Saturation field of competing exchange on the doubly decorated triangular lattice, J = (−1, 1)

Spins 1/2 sit on the infinite triangular lattice with two extra sites in a row on every bond. Its 2D cell has seven sites (A, B1 to B6), and B2(−1,0) is B2 shifted by (−1,0) cells. Each cell's nine bonds form two symmetry classes:
class 1, J₁ = −1: A–B1, A–B2, A–B3, A–B4, A–B5, A–B6 (making six-arm stars)
class 2, J₂ = 1: B1–B2(−1,0), B3–B5(0,1), B4–B6(−1,1) (making dimers)
H = Σ J Sᵢ·Sⱼ − h Σ Sᶻᵢ counts each bond once, with ħ = 1. Bound h*, the least h at which the fully polarized state is a ground state.

Bounds are rounded outwards (lower ones down, upper ones up). Gaps come from the printed bounds.

Let p₁, p₂ average the singlet projector Π = 1/4 − S·S by class, and n average ν = 1/2 − Sᶻ. A cell's energy exceeds the polarized state's by 6p₁ − 3p₂ + 7hn. Since 0 ≤ Πᵢⱼ ≤ νᵢ + νⱼ, and the antiferromagnetic couplings sum to 0 at A and 1 at B1, h* ≤ 1.

Give a magnon, or one flipped spin, the amplitudes u = 3, 1, 1, 5, 5, 5, 5 on A, B1, B2, B3, B4, B5, B6, changing sign with each step along the second axis. A bond's Π is then (Δu)²/2, and by class Σ(Δu)² is 6 × 2² = 24 and 2 × 10² = 200. So h* ≥ (−24 + 200)/(2 × 111) = 88/111 > 0.792.

This optimized state lies below the polarized one for h under its entry, by interval arithmetic.
state | h* ≥
one magnon, with Bloch phases (120°, −120°) per cell | 0.818
A search for compact bound states of two, three or four magnons found none that beats one magnon.

Spread the coefficients of 6p₁ − 3p₂ + 7hn over a cluster to make an operator W, perhaps with added terms whose weights cancel over equivalent places. If W ≥ 0, then summing its symmetry copies shows that no state lies below the polarized one, so h* ≤ h. Here are three of 31 clusters tried with tuned weights, each the best trade-off of bound and simplicity in its size range:
I, B1 with its two neighbours: B1, A, B2(−1,0)
II, a class-2 bond with its two neighbours and two further sites: B1, B2(−1,0), A, A(−1,0), B2, B1(−1,0)
III, a 9-site ring: A, B1, B2(−1,0), A(−1,0), B6(−1,0), B4(0,−1), A(0,−1), B3(0,−1), B5
The table has the best h at which a search by Newton's method certified each, to 0.001, with the number of free weights in brackets.
cluster | sites | equal weights | tuned weights | added pair terms | added three-site terms | gap relative to 0.818 | seconds
I | 3 | 0.898 | 0.887 (1) | none free | not run | 8.4% | 0.2
II | 6 | 1.674 | 0.887 (2) | 0.887 (4) | 0.887 (5) | 8.4% | 1
III | 9 | 0.819 | none free | none free | none free | 0.12% | 0.3

At h = 0.82, number the sites of III from 1 to 9 and share out these weights evenly:
Π, class 1, total 6: 6 over 1–2, 1–9, 3–4, 4–5, 6–7, 7–8
Π, class 2, total −3: −3 over 2–3, 5–6, 8–9
ν, A sites, total 0.82: 0.82 over 1, 4, 7
ν, B sites, total 4.92: 4.92 over 2, 3, 5, 6, 8, 9
With 1 to 6 flipped spins, W's lowest levels are 0.0014, 0.037, 0.069, 0.38, 0.79, 1.3, and no other sector of flipped spins goes below the least of them. Interval Cholesky factorization proves W ≥ 0.0014 outside the polarized state, where it vanishes, so h* ≤ 0.82. The table's 0.819 comes from a separate certificate at that h, with equal weights.

The best upper bound is the table's entry for III with equal weights, whose certificate isn't printed. So 0.818 ≤ h* ≤ 0.819. The two sides are only 0.001 apart.